Heat-bath dynamics of a binary source with two bits of memory

A doubly infinite stationary sequence of bits continues with a 1 after 00, 01, 10 and 11 with probabilities 1/2, 2/3, 2/3 and 1/4. At rate 1 each site is redrawn given all the others. Bound the generator's gap Δ in equilibrium.

All bounds are rounded outwards (lower ones down, upper ones up), and net rates are rounded down. The percentage width comes from the printed bounds.

Minus the generator is H = Σhᵢ, with projectors hᵢ = 1 − (conditional average over site i). In each context, with a dot for that site, the odds of 0:1 are
9:4 in 00·00
9:8 in 00·01 10·00
1:3 in 00·10 01·00
2:1 in 00·11 11·00
1:6 in 01·01 10·10
16:27 in 01·10
32:9 in 01·11 11·10
9:16 in 10·01
1:1 in 10·11 11·01
64:3 in 11·11

Path coupling gives Δ ≥ κ if a one-site difference between two copies always heals faster, by κ, than it spreads. It spreads to a neighbour at the difference of that neighbour's two flip rates. The worst contexts, one for each net rate:
context | healing rate | spreading rates at offsets −2,−1,1,2 | net
0111·1101 | 1 | 720/1763, 61/134, 183/287, 5/14 | −0.859
0011·1110 | 1 | 5/12, 183/287, 61/134, 720/1763 | −0.918
1011·1101 | 1 | 5/14, 183/287, 183/287, 5/14 | −284/287
0011·1101 | 1 | 5/12, 183/287, 183/287, 5/14 | −1.05
0011·1100 | 1 | 5/12, 183/287, 183/287, 5/12 | −1.11
So it fails.

On 2 free sites (in parentheses) between fixed ones, the slowest blocks of H are
00(00,01,10,11)00: [[32,−16,−16,0], [−36,75,0,−39], [−36,0,75,−39], [0,−13,−13,26]]/52, eigenvalues 0, 29/52, 75/52, 2
00(00,01,10,11)01 (and 1 more with this spectrum): [[4816,−2912,−1904,0], [−3276,7917,0,−4641], [−4284,0,9588,−5304], [0,−1547,−884,2431]]/6188, characteristic polynomial x(x − 2)(3094x² − 6188x + 2565), eigenvalues 0, 0.587, 1.41, 2
01(00,01,10,11)10: [[492,−246,−246,0], [−41,104,0,−63], [−41,0,104,−63], [0,−224,−224,448]]/287, eigenvalues 0, 104/287, 470/287, 2
01(00,01,10,11)11 (and 1 more with this spectrum): [[19/14,−1/2,−6/7,0], [−1/2,59/82,0,−9/41], [−1/7,0,88/469,−3/67], [0,−32/41,−64/67,4768/2747]], characteristic polynomial x(x − 2)(38458x² − 76916x + 27295), eigenvalues 0, 0.461, 1.54, 2
11(00,01,10,11)11: [[134,−67,−67,0], [−67,73,0,−6], [−67,0,73,−6], [0,−128,−128,256]]/134, eigenvalues 0, 73/134, 195/134, 2

On 3 free sites, the slowest blocks of H are
00(000,001,010,011,100,101,110,111)10 (and 1 more with this spectrum): eigenvalues 0, 0.451, 0.930, 1.25, 1.61, …
00(000,001,010,011,100,101,110,111)11 (and 1 more with this spectrum): eigenvalues 0, 0.480, 0.950, 1.30, 1.73, …
01(000,001,010,011,100,101,110,111)01 (and 1 more with this spectrum): eigenvalues 0, 0.412, 0.926, 1.32, 1.67, …
01(000,001,010,011,100,101,110,111)10: eigenvalues 0, 0.443, 0.787, 1.50, 1.75, …
01(000,001,010,011,100,101,110,111)11 (and 1 more with this spectrum): eigenvalues 0, 0.542, 0.901, 1.38, 1.61, …
10(000,001,010,011,100,101,110,111)11 (and 1 more with this spectrum): eigenvalues 0, 0.462, 0.936, 1.35, 1.78, …
11(000,001,010,011,100,101,110,111)11: eigenvalues 0, 0.629, 0.968, 1.26, 1.55, …

A short certificate, checked exactly, is M = 0.5{h₁,h₂} + 0.5{h₂,h₃} + {h₁,h₃} + ΣᵢΣ_P aᵢ(P) Pᵢ ≥ 0, where h = ΣP, with one projector P for each context:
context | a₁, a₂, a₃ | 1 − Σa
00·00 | 0.05, 0.8, −0.04 | 0.19
00·01 | −0.1, 0.92, −0.01 | 0.19
00·10 | 0.35, −0.03, 0.49 | 0.19
00·11 | 0.52, −0.3, 0.59 | 0.19
01·00 | 0.5, −0.03, 0.34 | 0.19
01·01 | 0.19, 0.28, 0.34 | 0.19
01·10 | 0.4, 0, 0.41 | 0.19
01·11 | 0.53, 0.35, −0.07 | 0.19
10·00 | 0, 0.9, −0.09 | 0.19
10·01 | 0.2, 0.4, 0.21 | 0.19
10·10 | 0.35, 0.28, 0.18 | 0.19
10·11 | 0.3, 0.3, 0.21 | 0.19
11·00 | 0.55, −0.28, 0.54 | 0.19
11·01 | 0.22, 0.29, 0.3 | 0.19
11·10 | −0.05, 0.34, 0.52 | 0.19
11·11 | 0.21, 0.4, 0.2 | 0.19
The anticommutators have total weight 1 at each distance up to 2, as in H², and farther terms commute and have products ≥ 0. So the translates of M add up to at most H² − 0.19H, and Δ ≥ 0.19.

The transfer matrix on 00, 01, 10, 11 is [[6,6,0,0], [0,0,4,8], [4,8,0,0], [0,0,9,3]]/12. From (4x − 1)(x − 1)(18x² + 9x + 5) = 0 its top eigenvalue is 1, with left vector (6, 9, 9, 8) and right (1, 1, 1, 1). So P(000) = 3/32, P(001) = 3/32, P(010) = 3/32, P(011) = 3/16, P(100) = 3/32, P(101) = 3/16, P(110) = 3/16, P(111) = 1/16.

Upper bounds. A test function Σₓe^(ikx)uₓ gives Δ ≤ f/S, its Dirichlet form over its variance, per site. Below, [w] is 1 where the string w occurs and 0 elsewhere. For u = [0] at k = 2π/3, f sums probability × rate × |change|² over one direction of each move that contributes: 00(1→0)00 1/96 × 9/13 × 1; 00(1→0)01 1/48 × 9/17 × 1; 00(1→0)10 3/64 × 1/4 × 1; 00(1→0)11 1/64 × 2/3 × 1; 10(1→0)00 1/48 × 9/17 × 1; 10(1→0)01 1/24 × 9/25 × 1; 10(1→0)10 3/32 × 1/7 × 1; 10(1→0)11 1/32 × 1/2 × 1; 01(1→0)00 3/64 × 1/4 × 1; 01(1→0)01 3/32 × 1/7 × 1; 01(1→0)10 9/256 × 16/43 × 1; 01(1→0)11 3/256 × 32/41 × 1; 11(1→0)00 1/64 × 2/3 × 1; 11(1→0)01 1/32 × 1/2 × 1; 11(1→0)10 3/256 × 32/41 × 1; 11(1→0)11 1/256 × 64/67 × 1. S is the Fourier sum of the covariances at all distances. The best few distinct bounds from each length of string, with k the best multiple of π/2 or π/3 for each u:
u | mean | covariance at distance 0, 1, … | k | S | f | Δ ≤
[0] | 15/32 | 255/1024, −33/1024, −33/1024 | 2π/3 | 843/2128 | 0.1817 | 0.459
[01] | 9/32 | 207/1024, −81/1024, −17/1024 | 2π/3 | 117/304 | 0.2328 | 0.605
[11] | 1/4 | 3/16, 0, −3/64 | 2π/3 | 159/532 | 0.1374 | 0.460
[011] | 3/16 | 39/256, −9/256, −9/256 | 2π/3 | 633/2128 | 0.1726 | 0.581
[101] | 3/16 | 39/256, −9/256, 5/768 | 2π/3 | 549/2128 | 0.1302 | 0.505
[0110] | 9/64 | 495/4096, −81/4096, −81/4096, 111/4096 | 2π/3 | 0.2374 | 0.1128 | 0.476
Optimizing u on 3, 4, 5, 7, 9 sites (4, 8, 16, 64, 256 parameters, 0.5 s) gives Δ ≤ 0.351, 0.3440, 0.3428, 0.3420, 0.3419 at k = 31π/48.

Lower bounds. Let εₘ be the least nonzero level of m consecutive terms with the worst fixed boundary. Terms more than 2 apart commute, so their products are ≥ 0, and ‖h‖ ≤ 1. Squaring the block and adding its translates, as Knabe did, then gives Δ ≥ (mεₘ − 2²)/(m − 2), which no length below makes positive. More flexibly, a semidefinite program makes Σᵢⱼhᵢhⱼ/(m − |i − j|) − γΣhᵢ/m + Y⊗1 − 1⊗Y ≥ 0 on the block, where Y acts on the excited states of m − 1 terms, within each class of strings that they connect. Over all translates Y cancels and only distant products are missing, so H² ≥ γH and Δ ≥ γ.
m | largest matrix | εₘ ≥ | that boundary | unknowns in Y | γ | seconds
3 | 8 | 0.4123 | 01…01 | 96 | 0.273 | 0.07
4 | 16 | 0.4059 | 01…11 | 448 | 0.309 | 0.2
5 | 32 | 0.3499 | 01…10 | 1920 | 0.326 | 3
6 | 64 | 0.3646 | 01…10 | 7936 | 0.3349 | 81
7 | 128 | 0.3642 | 11…11 | – | not run | 0.1
8 | 256 | 0.3446 | 01…10 | – | not run | 0.6

What mattered at m = 5. Each version of that inequality is limited by a worst block state (uncertified), whose products at distance 0, 1, … add up to about the best γ, in units of its energy. With Y = 0 it has 19, 25, 12, 25, 19% of its energy on successive terms, whereas Y forces equal shares.
version | % of its energy in the leading contexts | products by distance | γ
Y = 0 | 01·01: 17, 10·10: 17, 01·11: 15, 11·10: 15, the rest: 36 | 1.000, −0.597, −0.287, 0.010, 0.001 | 0.127
no products beyond distance 2 | 01·01: 15, 10·10: 15, 10·11: 11, 11·01: 11, the rest: 48 | 1.000, −0.444, −0.267 | 0.289
full | 01·01: 13, 10·10: 13, 10·11: 12, 11·01: 12, the rest: 50 | 1.000, −0.407, −0.285, 0.014, 0.004 | 0.326

So 0.3349 ≤ Δ ≤ 0.3419, a width of 2.0% of the upper bound.